Glauber dynamics of the Ising model with mixed couplings in a field on the anisotropic honeycomb lattice

Every site of the anisotropic honeycomb lattice (each site has 2 zigzag bonds and 1 vertical bond) has a spin + or −. A configuration's weight has a factor 4/3 per zigzag bond with equal spins, 2/5 per vertical bond with equal spins and 5 per +. At rate 1 each site is redrawn given the rest. Bound the generator's least nonzero decay rate Δ, for all large periodic systems whose sides are multiples of 6 cells.

All bounds and ranges are rounded outwards (lower limits down, upper ones up). The percentage width comes from the printed bounds.

Dobrushin's bound. A one-site difference between two coupled copies heals at rate 1. It spreads to a neighbour no faster than its influence, the total variation by which it changes that neighbour's law. So Δ ≥ 1 − Σ influence. Throughout, outside neighbours are treated as independent, even if shared or adjacent, which only adds cases. A site's law, as one neighbour (the partner) changes, with one row for each value of its odds:
other neighbours | odds +:− without the partner | P(+) if the partner is +, − | influence
zigzag bond:
zigzag +, vertical + | 8:3 | 32/41, 2/3 | 14/123
zigzag +, vertical − | 50:3 | 200/209, 25/27 | 175/5643
zigzag −, vertical + | 3:2 | 2/3, 9/17 | 7/51
zigzag −, vertical − | 75:8 | 25/27, 225/257 | 350/6939
vertical bond:
zigzag ++ | 80:9 | 32/41, 200/209 | 1512/8569
zigzag +− | 5:1 | 2/3, 25/27 | 7/27
zigzag −− | 45:16 | 9/17, 225/257 | 1512/4369
With the largest influences rounded up, 1 − (2·7/51 + 1·0.3461) gives Δ ≥ 0.379.

Pairs. Minus the generator is a sum H of projectors hₓ = 1 − (conditional average over site x), which commute unless adjacent, so H² ≥ H + Σ{h,h′} over bonds. Also {h,h′} ≥ −c(h + h′), with c the two sites' maximal correlation given the rest. The largest distinct values:
bond | their odds without each other | joint weights | c²
zigzag | 3:2, 3:2 | [[18,9], [9,8]] | 63²/(27·17·27·17) = 49/2601
vertical | 45:16, 45:16 | [[2025,1800], [1800,256]] | 2721600²/(3825·2056·3825·2056) = 0.11977
So the largest c on each bond equals the largest influence, and this gains nothing on Dobrushin.

The coefficient of h may depend on the other sites, which h leaves alone. An exact check shows {h,h′} + ah + a′h′ ≥ 0 with these a, listed by the site's odds without its partner, for partner +, −:
zigzag bond: 8:3 → 0.16, 0.05; 50:3 → 0.09, −0.03; 75:8 → 0.1, −0.01; 3:2 → 0.19, 0.09
vertical bond: 80:9 → 0.17, 0.31; 5:1 → 0.25, 0.42; 45:16 → 0.31, 0.51
Over its bonds, a site's a add up to 2·0.16 + 0.17 = 0.49 amid zigzag ++, vertical +; 2·0.09 + 0.31 = 0.49 amid zigzag ++, vertical −; 0.05 + 0.19 + 0.25 = 0.49 amid zigzag +−, vertical +; −0.03 + 0.1 + 0.42 = 0.49 amid zigzag +−, vertical −; 2·0.09 + 0.31 = 0.49 amid zigzag −−, vertical +; −2·0.01 + 0.51 = 0.49 amid zigzag −−, vertical −. The largest possible sum is 0.49, so Δ ≥ 0.51.

Clusters. A semidefinite program shares the products in H² among the bonds and the connected sets of k sites, so that each set's Σb{h,h′} + Σah is ≥ 0 for every boundary. Then Δ ≥ 1 − Σa, summed over the sets that contain a site.
k | shapes | boundary cases | Δ ≥ (each a constant) | Δ ≥ (each a depends on the neighbours) | unknowns in the latter | seconds
2 | 2 | 16 | 0.379 | 0.529 | 14 | 0.04
3 | 2 | 60 | 0.441 | 0.560 | 55 | 0.1
4 | 5 | 187 | 0.490 | 0.574 | 132 | 1
5 | 8 | 698 | 0.522 | 0.577 | 345 | 39
Without the positive products of non-neighbours, k = 5 gives 0.542.

Upper bound. Δ ≤ ⟨H²⟩/⟨H⟩ for any test function. Take Σεₓuₓ, with u = 1, −1 on +, − and ε changing sign across vertical bonds only. With dₓ = hₓuₓ, the ratio is 1 + 2Σ_bonds Re(ε*ε′)⟨dd′⟩/Σ_sites |ε|²⟨d²⟩. Each average lies between its extremes over all boundary conditions of a surrounding patch:
patch | ⟨d²⟩ | ⟨dd′⟩ zigzag | ⟨dd′⟩ vertical | Δ ≤
6 sites (0.01 s) | 0.505 to 0.705 | −0.0765 to −0.0414 | 0.11 to 0.16 | 0.727
10 sites (0.02 s) | 0.609 to 0.678 | −0.0736 to −0.0515 | 0.115 to 0.148 | 0.679
14 sites (0.04 s) | 0.631 to 0.674 | −0.0707 to −0.0618 | 0.13 to 0.14 | 0.624
20 sites (0.6 s) | 0.642 to 0.657 | −0.0687 to −0.0641 | 0.133 to 0.139 | 0.603
Per cell, the last is 1 + (−4·0.0641 − 2·0.133)/(2·0.657). So 0.577 ≤ Δ ≤ 0.603, a width of 4.3% of the upper bound.